The Ising ferromagnet in a field on a two-dimensional net with coordination 2, 3 and 4, from its Lee–Yang zeros

The infinite net has sites A, B, C and D in each cell (r₁,r₂). The bonds are A–B(−1,0), A–D, A–D(0,−1), B–C, B–D, C–D and their translates, where a bare letter means cell 0. Relative to all spins up, each bond of unlike spins has weight u = e^(−2βJ) = 3/5, and each down spin z = e^(−2βh) = 1/2. Bound p = lim (ln Z)/N per site.

Bounds are rounded outwards (lower ones down, upper ones up), and the table's gaps come from the printed numbers.

By Lee and Yang all zeros lie at z = e^(iθ), so p is the mean of g(x) = ½ ln(1/4 + (1/2)x) over x = 2 − 2cos θ in [0, 4], and g's derivatives alternate in sign. The cluster expansion p = Σ bₖzᵏ gives cₖ = ⟨cos kθ⟩ = −k bₖ, and then ⟨x⟩ = 2 − 2c₁, ⟨x²⟩ = 6 − 8c₁ + 2c₂, and so on.

A cell has one site of coordination 2, two sites of coordination 3 and one site of coordination 4, six bonds, one triangle and no four-rings. Expanding the density of down spins on Weitz's tree of self-avoiding walks gives, per cell of four sites:
4b₁ = u² + 2u³ + u⁴, so c₁ = −144/625
4b₂ = u³ + (3/2)u⁴ + 2u⁵ − 3u⁶ − 3u⁷ − (1/2)u⁸, so c₂ ≈ −0.1668
4b₃ = u³ + u⁴ + u⁵ + (7/3)u⁶ − 7u⁷ − 13u⁸ + (5/3)u⁹ + 10u¹⁰ + 4u¹¹ + (1/3)u¹², so c₃ ≈ −0.1578
4b₄ = 3u⁴ − u⁵ − (1/2)u⁶ + 3u⁷ − (65/4)u⁸ − 32u⁹ + 8u¹⁰ + 62u¹¹ + (57/2)u¹² − 27u¹³ − (47/2)u¹⁴ − 5u¹⁵ − (1/4)u¹⁶, so c₄ ≈ −0.05551
4b₅ = 5u⁵ + 2u⁶ − 11u⁷ − 7u⁸ − 20u⁹ − (309/5)u¹⁰ + 25u¹¹ + 233u¹² + 138u¹³ − 229u¹⁴ − (1258/5)u¹⁵ + 18u¹⁶ + 109u¹⁷ + 45u¹⁸ + 6u¹⁹ + (1/5)u²⁰, so c₅ ≈ 0.01222
4b₆ = 2u⁵ + (17/2)u⁶ + 7u⁷ − (85/2)u⁸ − (191/3)u⁹ + (35/2)u¹⁰ − 35u¹¹ + (117/2)u¹² + 655u¹³ + (945/2)u¹⁴ − (3319/3)u¹⁵ − (3051/2)u¹⁶ + 345u¹⁷ + (2897/2)u¹⁸ + 506u¹⁹ − 362u²⁰ − 303u²¹ − 76u²² − 7u²³ − (1/6)u²⁴, so c₆ ≈ 0.01592
The next cₖ are about 0.0439, 0.0794, 0.0307, −0.0257, −0.00648, −0.00976, −0.0485, −0.0353.

For k = 0, 1, …, the moments mₖ = ⟨xᵏ⟩ begin 1, 1538/625, 2933448/390625, then about 25.2262, 88.8787, 321.808. The means of (4 − x)xᵏ begin 962/625, 911552/390625, then about 4.81232, 12.0260, 33.7072. These means, and the rules and series below, use the unrounded cₖ.

A Gauss, Radau or Lobatto rule replaces the spectrum by a few weighted nodes with the same moments up to order K, fixing none, one or both ends of x's range as nodes. The others are the roots of a polynomial that is orthogonal under the weight which vanishes at those ends. The rule integrates a Hermite interpolant of g, whose remainder has one sign, so rules with a node at 0 give lower bounds and the others upper bounds.
K = 1: Lobatto gives (481/1250) g(0) + (769/1250) g(4) ≈ −0.267 + 0.249, so p ≥ −0.018.
   Gauss gives g(1538/625), so p ≤ 0.197.
K = 2: Radau gives 0.1936 g(0) + 0.80637 g(3.0517) ≈ −0.1342 + 0.2315, so p ≥ 0.097.
   Radau gives 0.6197 g(1.516) + 0.3803 g(4) ≈ 0.0025 + 0.1542, so p ≤ 0.157.
K = 3: Lobatto gives 0.1019 g(0) + 0.5840 g(2.062) + 0.3141 g(4) ≈ −0.0706 + 0.0723 + 0.1274, so p ≥ 0.129.
   Gauss, from the roots of x² − 4.640x + 3.908, gives 0.4419 g(1.106) + 0.5581 g(3.534) ≈ −0.0485 + 0.1958, so p ≤ 0.148.
K = 4: Radau, from the roots of x² − 5.15188x + 5.47079, gives 0.055324 g(0) + 0.45966 g(1.4967) + 0.48502 g(3.6551) ≈ −0.03835 − 0.00038 + 0.17732, so p ≥ 0.1385.
   Radau, from the roots of x² − 3.712x + 2.501, gives 0.3334 g(0.8845) + 0.42665 g(2.827) + 0.23993 g(4) ≈ −0.0613 + 0.1086 + 0.0973, so p ≤ 0.1446.

Gaps are relative to the last row's midpoint, p ≈ 0.143, and some odd K are skipped.
K | p ≥ | p ≤ | gap/p
5 | 0.1416 | 0.1437 | 1.5%
6 | 0.14271 | 0.14342 | 0.50%
7 | 0.14308 | 0.14333 | 0.17%
8 | 0.143213 | 0.143299 | 0.060%
10 | 0.143273 | 0.143285 | 0.0084%
12 | 0.1432814 | 0.1432829 | 0.0010%
14 | 0.14328242 | 0.14328261 | 0.00013%
These rules and 14 exact moments took 1 s. Up to K = 1 the lower rules don't beat the trivial p ≥ 0. The cluster expansion begins with about 0.1152 + 0.02085 + 0.006576 + 0.0008674 ≈ 0.1435. Over a range of z, K = 8 gives:
z | p ≥ | p ≤
1/10 | 0.023927 | 0.023928
1/4 | 0.063684 | 0.063685
1/2 | 0.143213 | 0.143299
3/4 | 0.2420 | 0.2436
9/10 | 0.3076 | 0.3133

The magnetization is M = ⟨(3/4)/(1/4 + (1/2)x)⟩. That function's derivatives have the opposite signs, so the K = 14 rules swap sides and give 0.6424250 ≤ M ≤ 0.6424296. Using only |cₖ| ≤ 1 beyond order 14 would leave a gap of 7.7×10⁻⁶ in p, 41 times the one in the row K = 14.